Is HMgBr linear or bent?

Let ρ be the departure of the H–Mg–Br angle of HMgBr from 180°, in radians, and model the bend as motion in a whole plane with radius ρ. In cm⁻¹,

H = −6.69∇² + V, V = 3708ρ² + 154ρ⁴.

V was fitted to CCSD(T)/def2-TZVPP energies along a relaxed scan to ρ = 0.8 (rms error 0.5 cm⁻¹), and K = 6.69 comes from the mass-weighted length of that path's inner part; the rounded numbers define H. Its levels E(n, ℓ) have n radial nodes and angular momentum ℓ. Bound γ = 1 − 4[E(0,1) − E(0,0)]/[E(1,0) − E(0,0)], which is −1 for a harmonic linear molecule and +1 for a rigidly bent one. All claims are about this model, not about experiment.

Bounds, including derived ones, are rounded outwards (lower ones down, upper ones up). Slacks come from the printed numbers.

V is lowest at 180°, with harmonic quantum 2√(6.69·3708) = 315.0. Put t = ρ². The uncertainty relation in sector ℓ is ⟨−∇²⟩⟨t⟩ ≥ (ℓ + 1)², so a line under V(t) gives a bound. V exceeds its tangent at t = b by 154(t − b)². For ℓ = 0, b = 0.04 gives −0.246 + 2√(6.69·3720.32), so E(0,0) ≥ 315.27. For ℓ = 1, b = 0.08 gives −0.986 + 4√(6.69·3732.64), so E(0,1) ≥ 631.10. For ℓ = 2, b = 0.1 gives −1.540 + 6√(6.69·3738.8), so E(0,2) ≥ 947.38.

From above, the radial function ρ^p exp(−kt) has ⟨tʲ⟩ = (p + 1)…(p + j)/(2k)ʲ and kinetic energy 2Kk(1 + ℓ²/p), or 2Kk at ℓ = 0. For ℓ = 0, p = 0 and k = 11.8 give kinetic energy 157.88400 and ⟨V⟩ = 157.11864 + 0.55300, so E(0,0) ≤ 315.5557. For ℓ = 1, p = 1 and k = 11.8 give kinetic energy 315.76800 and ⟨V⟩ = 314.23729 + 1.65901, so E(0,1) ≤ 631.6643. For ℓ = 2, p = 2 and k = 11.9 give kinetic energy 477.66600 and ⟨V⟩ = 467.39496 + 3.26248, so E(0,2) ≤ 948.3235.

Barta's bound, the least local energy Hψ/ψ of a nodeless radial function, can follow the shape of V. The function exp(−12.40667t)(1 + 0.41t)^1.5 has local energy

(315.545 + 259.438t + 40.1813t² + 57.1833t³ + 25.8874t⁴)/(1 + 0.41t)²,

which dips to 315.5451 at t = 0 and 315.5452 at t = 0.1. The table gives its minimum, checked by Sturm's theorem, and each bound's slack, which is its distance to the opposite bound in the last row of the final table, relative to the zero-point energy 315.6.

ℓ | Barta's function | bound | slack | slack of the tangent | slack from above
0 | exp(−12.40667t)(1 + 0.41t)^1.5 | 315.545 | 0.0032% | 0.090% | 0.00015%
1 | ρ exp(−12.53474t)(1 + 0.349t)^2.1 | 631.634 | 0.0086% | 0.18% | 0.0010%
2 | ρ² exp(−13.1515t)(1 + 0.186t)^7.2 | 948.290 | 0.0078% | 0.30% | 0.0028%

E(1,0) has a node, so Barta's bound does not reach it. Write V = −4.4506 + 3760.36ρ² + 154(ρ² − 0.17)², and replace the square of R = ρ² − 0.17 by RPR ≤ R², where P projects on N states of the oscillator in front, as Bazley and Fox do. That lowers every level and leaves a finite matrix. With Ritz values from above, in N + 1 states:

N | E(0,0) | E(0,1) | E(0,2) | E(1,0) | γ | time
1 | [315.28, 315.56] | [631.11, 631.67] | [947.49, 948.32] | [947.4, 948.9] | [−1.003, −0.992] | 10 ms
2 | [315.55522, 315.55523] | [631.66107, 631.66108] | [948.31469, 948.31471] | [947.7, 948.9] | [−1.0003, −0.9964] | 10 ms
3 | [315.55522, 315.55523] | [631.66107, 631.66108] | [948.31470, 948.31471] | [948.86390, 948.86392] | [−0.996536, −0.996535] | 10 ms

So in this model HMgBr is close to the linear limit. E(1,0) − E(0,2), which is zero for an oscillator, lies in [0.54919, 0.54922]; first order in 154ρ⁴ gives 2·154·6.69/3708 = 0.556.

Gaps and ratios use the printed bounds unless stated. Intermediate decimals and uncertified values are each rounded from full precision. The verdict uses the row N = 3.